Bounds from closed walks for the mass-imbalanced Hubbard model on a chain with hexagons and five sites per cell at n = 1

Spin-½ electrons move on an infinite one-dimensional lattice with sites A, B, C, D and E in each cell. Each cell's bonds, with the far end's cell offset in brackets, are of four types:
  α: A–B, E–B(1), with t↑ = 1, t↓ = 0.2
  β: A–E, with t↑ = 1, t↓ = 0.2
  γ: B–D, with t↑ = 1, t↓ = 0.2
  δ: C–E, A–C(1), with t↑ = 2, t↓ = 0.4
Coordination numbers are 3 for A, B and E, 2 for C, and 1 for D.

  H = Σ_bonds [−t↑ T↑_ij − t↓ T↓_ij] + Σ_sites U d_i,

with T↑_ij = c†_i↑ c_j↑ + h.c., T↓_ij = c†_i↓ c_j↓ + h.c., n_i = n_i↑ + n_i↓ and d_i = n_i↑ n_i↓. Here U = 2. There is n = 1 electron per site, with any magnetization, and e is the ground-state energy per site. What do closed walks prove about e and ⟨d⟩?

Bounds are rounded outwards (lower ones down, upper ones up). Gaps come from the printed bounds, as does the percentage after “at least”, which is rounded down.

The Langer–Mattis bound. The lattice is bipartite, so averaging over particle–hole conjugation makes every ⟨n_iσ⟩ = ½. Then b_iσ = (2n_i,−σ − 1)c_iσ has {b, b†} = 1 and ⟨{c, b†}⟩ = 0, so c and b obey Pauli's principle as two orbitals would. Since d = (c†b + b†c)/4 + n_σ/2, H is quadratic in them apart from U/4 per site, and a level ε of the spin-up hopping matrix gives the block [[ε, 5/12], [5/12, 0]] for spin up and 0.2 times that for spin down, with U shared in the ratio of the hoppings. Filling the negative levels gives
  e ≥ 0.5 − avg √(0.36ε² + 0.25),
where avg is the mean over that matrix's spectrum. The Fermi sea of the mean hopping in a staggered magnetic field ±Δ has ⟨d_i⟩ = ¼ − m_i², m_i being its staggered shift of ⟨n_i↑⟩. With |U|m² ≥ 2Δm − Δ²/|U|,
  e ≤ 0.5 + Δ²/2 − avg √(0.36ε² + Δ²).

At wave number k the levels solve ε⁵ − 12ε³ + (10 cos k)ε² + (17 − 8 cos 2k)ε − 8 cos k = 0. Let w count the walks of j steps to each site, weighted by the product of their t. Then Σw², averaged over the start, is M_2j = avg ε^2j.
  From A (and likewise E), by j:
    1: 2 on C(1); 1 on B, E. Σw² = 6.
    2: 6 on A; 4 on E(1); 2 on C; 1 on E(−1), D, B(1). Σw² = 59.
    3: 20 on C(1); 11 on E; 8 on B; 5 on A(−1), A(1); 4 on B(2); 2 on C(−1); 1 on D(1). Σw² = 656.
    4: 59 on A; 49 on E(1); 32 on C; 17 on E(−1), B(1); 10 on C(2); 8 on D; 5 on B(−1); 4 on A(−2), A(2), D(2). Σw² = 7721.
    5: 216 on C(1); 140 on E; 86 on A(−1), A(1); 84 on B; 57 on B(2); 42 on C(−1); 24 on E(2); 17 on D(1); 9 on E(−2); 8 on C(3); 5 on D(−1); 4 on B(−2). Σw² = 94168.
  From B, by j:
    1: 1 on E(−1), A, D. Σw² = 3.
    2: 3 on B; 2 on C(−1), C(1); 1 on A(−1), E. Σw² = 19.
    3: 8 on E(−1), A; 4 on A(−2), C, E(1); 3 on D; 1 on B(−1), B(1). Σw² = 187.
    4: 24 on C(−1), C(1); 19 on B; 17 on A(−1), E; 5 on E(−2), A(1); 4 on B(−2), B(2); 1 on D(−1), D(1). Σw² = 2175.
    5: 84 on E(−1), A; 68 on C; 57 on A(−2), E(1); 23 on B(−1), B(1); 19 on D; 10 on C(−2), C(2); 4 on E(−3), D(−2), A(2), D(2). Σw² = 26917.
  From C, by j:
    1: 2 on A(−1), E. Σw² = 8.
    2: 8 on C; 2 on B(−1), E(−1), A, B(1). Σw² = 80.
    3: 20 on A(−1), E; 4 on C(−1), B, C(1); 2 on E(−2), D(−1), A(1), D(1). Σw² = 864.
    4: 80 on C; 32 on E(−1), A; 24 on B(−1), B(1); 10 on A(−2), E(1); 4 on C(−2), D, C(2). Σw² = 9848.
    5: 216 on A(−1), E; 84 on C(−1), C(1); 68 on B; 42 on E(−2), A(1); 24 on D(−1), D(1); 10 on B(−2), B(2); 8 on A(−3), E(2). Σw² = 117056.
  From D, by j:
    1: 1 on B. Σw² = 1.
    2: 1 on E(−1), A, D. Σw² = 3.
    3: 3 on B; 2 on C(−1), C(1); 1 on A(−1), E. Σw² = 19.
    4: 8 on E(−1), A; 4 on A(−2), C, E(1); 3 on D; 1 on B(−1), B(1). Σw² = 187.
    5: 24 on C(−1), C(1); 19 on B; 17 on A(−1), E; 5 on E(−2), A(1); 4 on B(−2), B(2); 1 on D(−1), D(1). Σw² = 2175.
    6: 84 on E(−1), A; 68 on C; 57 on A(−2), E(1); 23 on B(−1), B(1); 19 on D; 10 on C(−2), C(2); 4 on E(−3), D(−2), A(2), D(2). Σw² = 26917.
Carried on to j = 6, this gives M_2 = (2 × 6 + 3 + 8 + 1)/5 = 4.8, M_4 = (2 × 59 + 19 + 80 + 3)/5 = 44, M_6 = (2 × 656 + 187 + 864 + 19)/5 = 476.4, M_8 = (2 × 7721 + 2175 + 9848 + 187)/5 = 5530.4, M_10 = 66896.8 and M_12 = 832290.8.

In x = ε², the square root has negative even derivatives and positive odd ones. So Gauss's quadrature overestimates its mean, and Radau's, with an extra node at x = 0, underestimates it.
  One Gauss node, at M_2: e ≥ 0.5 − √(0.36 × 4.8 + 0.25) ≥ −0.9065.
  One Radau node, at M_4/M_2 = 55/6 with weight M_2²/M_4 = 144/275, and Δ = 0.7: 0.5 + 0.245 − (131/275) × 0.7 − (144/275)√(0.36 × 55/6 + 0.49) gives e ≤ −0.6078.
More nodes are zeros of the orthogonal polynomials P_(j+1) = εP_j − a_j P_(j−1), with a_j = 4.8, 131/30, 1370/393, 469461/143576, ≈4.5621, ≈2.8488. Numbers marked ≈ are rounded from exact fractions, which the later steps use. An equation with ≈ has rounded coefficients, and the nodes solve the exact one. Each sum is of weight × square root, and its bound is certified from unrounded values.
  Gauss, to M_6: 262x² − 3315x + 4384 = 0 at 1.50040 and 11.15228; 0.65814 × 0.88890 + 0.34186 × 2.06514 ≈ 1.29101, so e ≥ −0.7911.
  Radau, to M_8, Δ = 0.56: 2192x² − 34902x + 102379 = 0 at 3.87768 and 12.04476; 0.30570 × 0.56000 + 0.43622 × 1.30750 + 0.25808 × 2.15632 ≈ 1.29805, so e ≤ −0.6412.
  Gauss, to M_10: x³ − 20.485x² + 104.43x − 76.336 ≈ 0 at 0.87465, 6.82829 and 12.78156; 0.52404 × 0.75158 + 0.29259 × 1.64566 + 0.18337 × 2.20258 ≈ 1.27925, so e ≥ −0.7793.
  Radau, to M_12, Δ = 0.51: x³ − 23.333x² + 149.79x − 209.39 ≈ 0 at 1.93038, 8.24199 and 13.16097; 0.19425 × 0.51000 + 0.40443 × 0.97726 + 0.25665 × 1.79645 + 0.14467 × 2.23563 ≈ 1.27879, so e ≤ −0.6487.
Walks of 16 steps give −0.7763 ≤ e ≤ −0.6496, and of 24 steps give −0.7753 ≤ e ≤ −0.6501, and of 32 steps give −0.7752 ≤ e ≤ −0.6501, in <0.1 s. By Radau's rule the lower formula is at most −0.7751.

Anderson's bound instead spreads one cell of H − μN over equivalent terms of an operator h on the sites A0 C0 E0 A1 B1 D1 (I) and A0 B0 D0 E0 C1 E1 (II), numbered from 1, and takes its lowest level over all particle numbers. Sites are named by position, so B1 is site B of cell 1. The best weights, at μ = 1, round to
  h on I = −0.19 T↓_35 − 0.1 T↓_45 − 0.1 T↓_13 − 0.19 T↓_56 − 0.13 T↓_23 − 0.87 T↑_35 − 0.39 T↑_45 − 0.44 T↑_13 − 0.79 T↑_56 − 0.6 T↑_23 + 1.31 d_3 − 0.05 d_4 + 1.62 d_5 + 1.6 d_6 − 0.66 n_3 + 0.02 n_4 − 0.81 n_5 − 0.8 n_6.
  h on II = −0.11 T↓_12 − 0.1 T↓_14 − 0.01 T↓_23 − 0.4 T↓_15 − 0.27 T↓_56 − 0.74 T↑_12 − 0.56 T↑_14 − 0.21 T↑_23 − 2.15 T↑_15 − 1.25 T↑_56 + 2.21 d_1 − 0.06 d_4 + 0.59 d_6 + 0.38 d_2 + 2 d_5 + 0.4 d_3 − 1.1 n_1 + 0.03 n_4 − 0.29 n_6 − 0.19 n_2 − n_5 − 0.2 n_3.
With 0, 1, 2, … electrons the lowest levels are about 0.00, −2.05, −3.04, −3.52, −3.673, −3.677, −3.682, −3.682, −3.682, −3.53, −3.06, −2.07, −0.02 on I; 0.00, −3.56, −4.41, −5.00, −5.26, −5.365, −5.376, −5.364, −5.26, −4.99, −4.40, −3.55, 0.02 on II. The proved minima give e ≥ [−3.6817 − 5.3761 + 1 × 5]/5 ≥ −0.8116. A separate certificate, not shown, has less rounded coefficients, and its own minima over all particle numbers give −0.8106.
Below, U varies, and the best bounds' gap is relative to |upper bound|. Where it is lower, the upper bound is from a state with the down spins frozen on one sublattice.
U | Langer–Mattis | cluster | upper bound | gap
0.5 | −1.0127 | −1.0930 | −0.9921 | 2.1%
1 | −0.9207 | −0.9879 | −0.8703 | 5.8%
2 | −0.7752 | −0.8106 | −0.6501 | 19%
4 | −0.5786 | −0.5634 | −0.4353 | 29%
8 | −0.3699 | −0.3243 | −0.2672 | 21%
The cluster is better at U = 4 and 8. At large U the two formulas tend to −3.456/|U| and −1.728/|U|.

At U = 2, a matrix-product state of bond dimension 100 improves the upper bound to −0.7243, so at least 59% of the gap between the two 32-step bounds lies on the upper side. Thus −0.7752 ≤ e ≤ −0.7243. The lower bound comes from walks of 32 steps, by a separate certificate that is not shown. Since e is concave in U with slope ⟨d⟩, the chord to U = 4 gives ⟨d⟩ ≥ (−0.5634 + 0.7243)/2 ≥ 0.080, and that to U = 0.5 gives ⟨d⟩ ≤ (−0.7243 + 1.0127)/1.5 ≤ 0.193. Uncertified, the lower formula's slope is 0.126, and the best trial state has 0.148.